Moment hierarchy for the spin-1/2 Heisenberg model on the diamond-decorated triangular lattice, J = (1, −1)

Spins 1/2 sit on the infinite triangular lattice with every bond replaced by a bonded pair of sites, each joined to both its ends. Its 2D cell has seven sites (A, B1 to B6), and B1(1,−1) is B1 shifted by (1,−1) cells. Each cell's 15 bonds form two symmetry classes:
class 1, J₁ = 1: A–B1, A–B1(1,−1), A–B2, A–B2(1,−1), A–B3, A–B3(−1,0), A–B4, A–B4(−1,0), A–B5, A–B5(0,1), A–B6, A–B6(0,1) (making a connected net)
class 2, J₂ = −1: B1–B2, B3–B4, B5–B6 (making dimers)
H = Σ J Sᵢ·Sⱼ counts each bond once, with ħ = 1. Bound the ground-state energy per site, e.

Bounds and proved ranges are rounded outwards (lower ends down, upper ends up), and a tiny safety margin can shift even round values. Gaps and percentages come from the printed numbers.

Let c₁, c₂ be the means of ⟨S·S⟩ over each class. Then e = (12/7)c₁ − (3/7)c₂. Squares give a first bound. Their four-spin terms cancel by S×S = iS, and an unbonded pair is given its extreme S·S.
Let S be A's spin, and L₁ the sum over B1, B1(1,−1), B2, B2(1,−1), B3, B3(−1,0), B4, B4(−1,0), B5, B5(0,1), B6, B6(0,1). For U = −7S − 0.5 L₁ + iS×L₁ and V = 3.5 + S·L₁,
  0 ≤ U†·U + V² = 49 + 26S·L₁ + L₁².
On average S·L₁ = 12c₁ and L₁² ≤ 39 + 12c₂, so 312c₁ + 12c₂ ≥ −88.
Multiplying by 0.005495 gives e ≥ −0.48356 + R, with the remainder R = −0.00016 c₁ − 0.49452 c₂ (rounded away from zero). Since c₁ ≤ 1/4 and c₂ ≤ 1/4, R ≥ −0.12367. So e ≥ −0.6073.

Any state bounds e from above. These repeat a unit along the given cell vectors, perhaps with commuting or disjoint gates on top, so that interval arithmetic can evaluate them on the infinite lattice.
optimized unit | repeated by | e ≤
seven unentangled spins | (1,0) (0,1) | −0.5357
seven spins with 15 commuting gates exp(−iθSᶻSᶻ), one a bond, in local axes | (1,0) (0,1) | −0.6013
one 14-site cluster | (1,0) (1,−2) | −0.5757
two 14-site clusters joined by four 4-site gates | (2,−4) (1,0) | −0.5916

The matrix ⟨P†Q⟩ over any list of operators is positive semidefinite in every state. A ground state averaged over symmetries keeps its energy, so entries can be equated under translations and 24 point operations, and many vanish or coincide by spin symmetries and time reversal. Optimizing over the remaining entries, or moments, is a semidefinite program, whose dual certificate is verified in interval arithmetic. Lists are centred on A and B1, with 1 included, and reach is the sum of an operator's sites' distances from the centre, in bonds. For example, with A, B1, B2 as sites 0 to 2, the matrix's real part, summed over components, includes
P \ Q | S₀ | S₁ | S₂ | iS₀×S₁ | iS₀×S₂
S₀ | 3/4 | c₁ | c₁ | −c₁ | −c₁
S₁ | c₁ | 3/4 | c₂ | c₁ | 0
S₂ | c₁ | c₂ | 3/4 | 0 | c₁
iS₀×S₁ | −c₁ | c₁ | 0 | 3/8 − (1/2)c₁ | (1/2)c₂
iS₀×S₂ | −c₁ | 0 | c₁ | (1/2)c₂ | 3/8 − (1/2)c₁

rung | operators added (how many at each centre) | moments | e ≥ | relative gap to −0.6013 | uncertified c₁, c₂ | seconds
1 | Sᵢ to reach 1 (13+4) | 9 | −1.6072 | 167% | −0.75, 0.75 | <0.1
2 | Sᵢ to reach 4 (79+92) | 85 | −1.6072 | 167% | −0.75, 0.75 | 0.1
3 | Sᵢ·Sⱼ on bonds to reach 4 (30+35) | 139 | −0.7501 | 25% | −0.38, 0.25 | 0.2
4 | Sᵢ×Sⱼ on bonds to reach 6 (114+55) | 414 | −0.6595 | 9.7% | −0.32, 0.25 | 0.8
5 | rank-2 SᵢSⱼ on bonds to reach 4 (30+35) | 414 | −0.6595 | 9.7% | −0.32, 0.25 | 0.7
6 | products of spins two steps apart to reach 3 (198+123) | 1274 | −0.6042 | 0.48% | −0.29, 0.25 | 3
7 | Sᵢ·Sⱼ on bonds to reach 10 (300+205); rank-2 SᵢSⱼ on bonds to reach 8 (150+161); three-spin products to reach 4 (336+176) | 4306 | −0.6035 | 0.37% | −0.29, 0.25 | 62
Rank 2 is the symmetric traceless part of the tensor product, and pairs two steps apart get all three products. Three-spin products live on connected triples, as Sᵢ(Sⱼ·Sₖ) and Sᵢ·(Sⱼ×Sₖ). The levels of a twelve-arm star require 12c₁ ≥ −3.5, but rungs 1, 2, 3, 4 and 5 have −9.00, −9.00, −4.56, −3.84 and −3.84. Rung 6 has −3.48.

Starting from rung 6's −0.6042, each group of operators is either dropped or extended by one shell, and the extensions' gains were used to choose rung 7:
operators | e ≥ if dropped | next reach (how many) | moments | e ≥ if extended
Sᵢ | −0.6072 | 5 (163+106) | 1316 | −0.6042
Sᵢ·Sⱼ on bonds | −0.6042 | 5 (90+55) | 1476 | −0.6042
Sᵢ×Sⱼ on bonds | −0.6070 | 7 (150+131) | 1816 | −0.6042
rank-2 SᵢSⱼ on bonds | −0.6042 | 5 (90+55) | 1476 | −0.6042
products of spins two steps apart | −0.6595 | not run | – | –
three-spin products | absent | 2 (264+12) | 1702 | −0.6037
Dropping products of spins two steps apart costs most, 0.0553 or 1907% of that rung's gap. Of the extensions that were run, that of three-spin products gains most, 0.0005 or 17% of that rung's gap. Adding Sᵢ·Sⱼ on bonds gained 0.8571 at first, but none of that is lost by dropping them now.

Rung 7 raises the −0.6073 worked out above to −0.6035, with a separate certificate that isn't printed. So −0.6035 ≤ e ≤ −0.6013, which is 0.0656 to 0.0678 below the unentangled state's −0.5357. Quantum Monte Carlo on 1008 sites at temperature 1/40 gives an uncertified −0.6027 ± 0.0001. Minimizing and maximizing a mean under rung 6 and e ≤ −0.6013 bounds it too.
symmetry-averaged mean | rung 7, uncertified | best trial state | proved range
c₁ | −0.289 | −0.288 | −0.290 to −0.288
c₂ | 0.250 | 0.250 | ≥ 0.245
S·S on A–A(1,0) (2 steps) | 0.199 | not run | 0.170 to 0.221
S·S on A–B1(1,0) (3 steps) | −0.214 | not run | −0.240 to −0.186
S·S on A–B1(−1,0) (3 steps) | −0.214 | not run | −0.236 to −0.187
S·S on A–A(1,1) (4 steps) | 0.188 | not run | 0.130 to 0.241 (valid, but the solve stopped short)
S·S on A–A(2,0) (4 steps) | 0.187 | not run | not run

At other values of J₂, rung 6 and a state with commuting gates, its repeating unit and angles chosen afresh for each row, give these bounds, beside the rung's uncertified means:
J₂ | e ≥ | e ≤ | relative gap | c₁ | c₂ | S·S on A–A(1,0)
−1.75 | −0.6845 | −0.6816 | 0.43% | −0.29 | 0.25 | 0.20
−1.5 | −0.6578 | −0.6548 | 0.46% | −0.29 | 0.25 | 0.20
−1.25 | −0.6310 | −0.6280 | 0.48% | −0.29 | 0.25 | 0.20
−0.75 | −0.5774 | −0.5745 | 0.50% | −0.29 | 0.25 | 0.20
−0.5 | −0.5506 | −0.5477 | 0.53% | −0.29 | 0.25 | 0.20
0 | −0.4970 | −0.4941 | 0.59% | −0.29 | 0.25 | 0.20